Zero-point isotope shift between ⁴⁰Ca¹²C and ⁴⁰Ca¹³C

The ³Σ⁻ state of ⁴⁰Ca¹²C, not rotating and with electron spin ignored, is modelled in cm⁻¹ on the whole line by

H = −3.08702 d²/dx² + V, V = 18560y² + 600y³ − 300y⁴ − 400y⁵, y = 1 − e⁻ˣ < 1.

Here x = 1.3(r − 2.297) for a bond length r in Å, and the reduced mass 9.22878 u gives the kinetic coefficient K = 3.08702. V was fitted to B3LYP/def2-TZVPP energies from 2.00 to 2.80 Å (rms error 2 cm⁻¹ about its unrounded minimum) and made to keep a single well outside that range; the rounded numbers define H.

For ⁴⁰Ca¹³C (reduced mass 9.81098 u) V is the same and K = 2.90383. With E(K) the lowest eigenvalue, bound Δ = E(3.08702) − E(2.90383), and the rms spread of r in ⁴⁰Ca¹²C. All claims are about this model, not about experiment.

Bounds, including derived ones and any figure marked "at least", are rounded outwards (lower ones down, upper ones up). Percentages of Δ come from the printed bounds, and ⟨V⟩ is the printed upper bound less the kinetic energy.

Sturm's theorem gives V ≥ 18072(y + 0.00034)² − 0.08, a Morse curve, so at each K used below

E(K) ≥ 1.00034√(18072K) − K/4 − 0.08.

This is 235.42 for ⁴⁰Ca¹²C and 228.35 for ⁴⁰Ca¹³C. The state exp(−px − be⁻ˣ) has kinetic energy Kp/2. For ⁴⁰Ca¹²C, p = 77.02 and b = 77.5 give 118.88114 and ⟨V⟩ ≈ 119.69755, so E ≤ 238.57869, with energy variance 0.5869. For ⁴⁰Ca¹³C, p = 79.52 and b = 80 give 115.45628 and ⟨V⟩ ≈ 115.95832, so E ≤ 231.41460, with energy variance 0.7029. From V ≥ 18000y², the next levels are at least 700.2 and 679.3. Temple's inequality subtracts 0.5869/461.62 and 0.7029/447.89, leaving the lower bounds 238.57741 and 231.41302.

Subtracting gives 4.0 ≤ Δ ≤ 10.3 with the Morse bound. But H is linear in K, so E(K) is concave, and the slope Δ/0.18319 lies between those of chords reaching a distance h further out on either side, to fictitious masses. Errors in E are then multiplied by 0.18319/h, while curvature costs more as h grows. With h = 1, the Morse formula gives E(4.08702) ≥ 270.76 and E(1.90383) ≥ 184.99, so

(270.76 − 238.57869)/1 ≤ Δ/0.18319 ≤ (231.4146 − 184.99)/1, or 5.8 ≤ Δ ≤ 8.6.

The table repeats this with three grades of bound on E, each also calculated at the fictitious masses. The last multiplies the trial state by a sextic in y (6 ms per mass), which gives [238.5782522, 238.5782523] and [231.4140732, 231.4140733] for the two real ones.

Δ from | Morse | Temple | Temple, 7 functions
subtraction | [4.0, 10.3] | [7.1628, 7.1657] | [7.1641789, 7.1641791]
h = 1 | [5.8, 8.6] | [6.5, 8.1] | [6.5, 8.1]
h = 0.4 | [5.3, 8.9] | [6.83, 7.55] | [6.83, 7.55]
h = 0.1 | [1, 13] | [6.99, 7.35] | [6.99, 7.35]
h = 0.03 | [−13, 26] | [7.03, 7.31] | [7.03, 7.30]
h = 0.006 | [−90, 101] | [7.01, 7.33] | [7.05, 7.28]

With the Morse bound, chords at h = 1 narrow the width from 88% of Δ to 39%. With Temple's, subtraction (0.040% of Δ) beats the best chords (3.9%, at h = 0.03). With 7 functions, subtraction (2.8×10⁻⁶% of Δ) beats the best chords (3.2%, at h = 0.006). The table's best ends give 7.1641789 ≤ Δ ≤ 7.1641791 cm⁻¹. The harmonic rule √18560·(√3.08702 − √2.90383) = 7.210781 is too high by at least 0.046; less the Morse term 0.18319/4 it is 7.164984, too high by at least 0.00080.

The slope dE/dK is ⟨−d²/dx²⟩. Chords to K = 3.08702 ± 0.003, with 11 functions, put it between 38.5056 and 38.5245, so Heisenberg's inequality gives Var x ≥ 1/(4·38.5245). In the other direction, the sum rule Σₙ(Eₙ − E₀)|x₀ₙ|² = 3.08702 gives Var x ≤ 3.08702/(E₁ − E₀). From V ≥ 18100(y + 0.002)² − 3, E₂ ≥ 1161, and Lehmann's method with 10 functions proves E₁ − E₀ ≥ 472.686. Dividing by the scale 1.3 Å⁻¹, the rms spread of r in ⁴⁰Ca¹²C lies in [6.196, 6.217] pm. A grid solution has 6.207 pm, with 0.61% of the sum rule beyond n = 1 (both uncertified). The harmonic value 6.1771 pm is too low by at least 0.018 pm.

Gaps and ratios use the printed bounds unless stated. Intermediate decimals and uncertified values are each rounded from full precision, but the Morse term is subtracted from the harmonic rule as printed.